Bound states of a tree with three attractive vertices and one lead

The wires are AB, DE, DF, EG, JL of length 1; BC, CD, GH, GI, HJ, JK of length 2. A half-infinite lead starts at L. A continuous ψ has the energy ∫ψ′² + Σαψ(vertex)², with α = −1 at D; α = −1/2 at A and H; α = 0 at F, I, J and K; α = 1 at B and E; α = 2 at C; α = 3 at G and L. Count the levels λ = −κ² below the continuum, and bound them.

Bounds on λ and κ are rounded outwards (lower ones down, upper ones up).

For given vertex values, named after the vertices, the least energy is approached with ψ linear on the wires and nearly constant on the leads:

A²/2 + 5B²/2 + 3C² + 3D²/2 + 3E² + F² + 5G² + H²/2 + I²/2 + 2J² + K²/2 + 4L² − 2AB − BC − CD − 2DE − 2DF − 2EG − GH − GI − HJ − JK − 2JL
= (1/2)(A − 2B)² + (1/2)(B − C)² + (5/2)(C − D/5)² + (F − D)² + (2/5)(D − 5E/2)² + (1/2)(E − 2G)² + (1/2)(I − G)² + (5/2)(G − H/5)² + (2/5)(H − 5J/4)² + (1/2)(K − J)² + (7/8)(J − 8L/7)² + (20/7)L².

No square is negative, so nothing lies below zero.

Cutting every wire at its midpoint lowers all levels, and forcing ψ = 0 at a vertex's neighbours raises the lowest. Either way, each attractive vertex is left at the centre of a star, whose κ solves one equation.

vertex | cut star | pinned star
A | κ[tanh(κ/2)] = 1/2, κ ≤ 1.044 | unbound: Σ1/ℓ = 1 ≥ 1/2
D | κ[2 tanh(κ/2) + tanh(κ)] = 1, κ ≤ 0.745 | unbound: Σ1/ℓ = 5/2 ≥ 1
H | κ[2 tanh(κ)] = 1/2, κ ≤ 0.522 | unbound: Σ1/ℓ = 1 ≥ 1/2

So the stars only exclude levels below −1.09.

With R the inverse of the zero-energy form's matrix, changing one α by −1/Rᵥᵥ makes that form singular, and a level passes through zero.

vertex | α | Rᵥᵥ | the count becomes
A | −1/2 | 82/5 | 1 for α < −23/41 ≈ −0.561
B | 1 | 18/5 | 1 for α < 13/18 ≈ 0.722
C | 2 | 8/5 | 1 for α < 11/8 ≈ 1.38
D | −1 | 30 | 1 for α < −31/30 ≈ −1.03
E | 1 | 22/5 | 1 for α < 17/22 ≈ 0.773
F | 0 | 31 | 1 for α < −1/31 ≈ −0.0323
G | 3 | 3/5 | 1 for α < 4/3
H | −1/2 | 5 | 1 for α < −7/10 ≈ −0.700
I | 0 | 13/5 | 1 for α < −5/13 ≈ −0.385
J | 0 | 8/5 | 1 for α < −5/8 ≈ −0.625
K | 0 | 18/5 | 1 for α < −5/18 ≈ −0.278
L | 3 | 7/20 | 1 for α < 1/7 ≈ 0.143